An electron in a layer with image forces and an electric field: hypervirial bounds

In effective atomic units, H = −½ d²/dz² + 0.25/z + ½z acts in the 1D continuum region 0 < z < 4, with ψ = 0 on both walls. The 1/z term is the repulsion from an image charge. The electric force is 0.5, towards the left wall. Use moments of the density to locate E, the second level, and its force on the wall at z = R = 4, meaning −∂E/∂R at fixed potential.

Bounds, including intermediate ones, are rounded outwards (lower ones down, upper ones up). Gaps come from the printed numbers.

With z = 4x and e = 32E, u = ψ obeys −u″ + Qu = eu, where Q = 2/x + 64x. Let ∫u² dx = 1 and w = u′(1)². For g(0) = 0, the commutator with g∂ + ∂g gives ⟨Dg⟩ = g(1)w, where Dg = ½g‴ + 2(e − Q)g′ − Q′g. So
  g = x: w = 2e − 2⟨1/x⟩ − 192⟨x⟩
  g = x²: w = 4e⟨x⟩ − 6 − 320⟨x²⟩
  g = x³: w = 6e⟨x²⟩ + 3 − 10⟨x⟩ − 448⟨x³⟩
  g = x⁴: w = 8e⟨x³⟩ + 12⟨x⟩ − 14⟨x²⟩ − 576⟨x⁴⟩
  g = x⁵: w = 10e⟨x⁴⟩ + 30⟨x²⟩ − 18⟨x³⟩ − 704⟨x⁵⟩
  g = x⁶: w = 12e⟨x⁵⟩ + 60⟨x³⟩ − 22⟨x⁴⟩ − 832⟨x⁶⟩
  g = x⁷: w = 14e⟨x⁶⟩ + 105⟨x⁴⟩ − 26⟨x⁵⟩ − 960⟨x⁷⟩
  g = x⁸: w = 16e⟨x⁷⟩ + 168⟨x⁵⟩ − 30⟨x⁶⟩ − 1088⟨x⁸⟩
If Dg > 0 inside and g(1) ≤ 0, the two sides have opposite signs, so no level has that e. Dg is linear in e, so checking two energies excludes all between. The windows below are placed knowing the levels, from local-energy bounds.

g = −x − 26x² − 22x³ + 979x⁴ − 3254x⁵ + 4566x⁶ − 3020x⁷ + 778x⁸ has g(1) = 0 and
  x·Dg = e(−2x − 104x² − 132x³ + 7832x⁴ − 32540x⁵ + 54792x⁶ − 42280x⁷ + 12448x⁸) + 2 + 90x + 12160x² − 103006x³ + 342388x⁴ − 981456x⁵ + 2500040x⁶ − 3822252x⁷ + 2899200x⁸ − 846464x⁹.
At e = 53 that is 2 − 16x + 6648x² − 110002x³ + 757484x⁴ − 2706076x⁵ + 5404016x⁶ − 6063092x⁷ + 3558944x⁸ − 846464x⁹, which stays above 1.9 on 0 < x < 1, coming closest near x = 0.001.
At e = 60 that is 2 − 30x + 5920x² − 110926x³ + 812308x⁴ − 2933856x⁵ + 5787560x⁶ − 6359052x⁷ + 3646080x⁸ − 846464x⁹, which stays above 0.63 on 0 < x < 1, coming closest near x = 0.16.
This excludes 53 ≤ e ≤ 60.

g = −4x² − 4x³ + 147x⁴ − 485x⁵ + 676x⁶ − 442x⁷ + 112x⁸ has g(1) = 0 and
  x·Dg = e(−16x² − 24x³ + 1176x⁴ − 4850x⁵ + 8112x⁶ − 6188x⁷ + 1792x⁸) + 12x + 1804x² − 15328x³ + 51082x⁴ − 145954x⁵ + 371748x⁶ − 565792x⁷ + 424320x⁸ − 121856x⁹.
At e = 63 that is 12x + 796x² − 16840x³ + 125170x⁴ − 451504x⁵ + 882804x⁶ − 955636x⁷ + 537216x⁸ − 121856x⁹, which stays above 1.1x on 0 < x < 1, coming closest near x = 0.57.
At e = 65 that is 12x + 764x² − 16888x³ + 127522x⁴ − 461204x⁵ + 899028x⁶ − 968012x⁷ + 540800x⁸ − 121856x⁹, which stays above 0.47x on 0 < x < 1, coming closest near x = 0.59.
This excludes 63 ≤ e ≤ 65.

Local-energy bounds show that the second level is the only one between e = 65 and 103, with the next Δ ≈ 49.8 higher. For each degree of g, linear programs extend chains of excluded windows inwards from those two values until the steps become small, each aimed part of the way to the known level and checked exactly. On what is left, any g with g(1) = 1 puts w between the extremes of Dg.
degree | new windows | e ≥ | e ≤ | gap/Δ | w ≥ | w ≤ | seconds
4 | 0 | 65 | 103 | 0.76 | – | – | 0.04
6 | 0 | 65 | 103 | 0.76 | – | – | 0.06
8 | 1 | 66 | 103 | 0.74 | – | – | 0.07
10 | 3 | 69 | 103 | 0.68 | – | – | 0.1
12 | 15 | 74.5 | 80.1 | 0.11 | 41 | 54 | 0.5
14 | 16 | 76.9 | 78.8 | 0.038 | 46.7 | 51.0 | 0.7
16 | 14 | 77.66 | 78.56 | 0.018 | 48.3 | 50.5 | 0.7
The best of these give 2.426 ≤ E ≤ 2.455, and the force w/(2R³) = w/128 lies between 0.377 and 0.395.

The eigenfunction has e ≈ 78.53, ⟨1/x⟩ ≈ 2.973, ⟨x⟩ ≈ 0.5244 and ⟨x²⟩ ≈ 0.3385 (uncertified), so the first relation reads w ≈ 157.06 − 5.95 − 100.68 ≈ 50.4.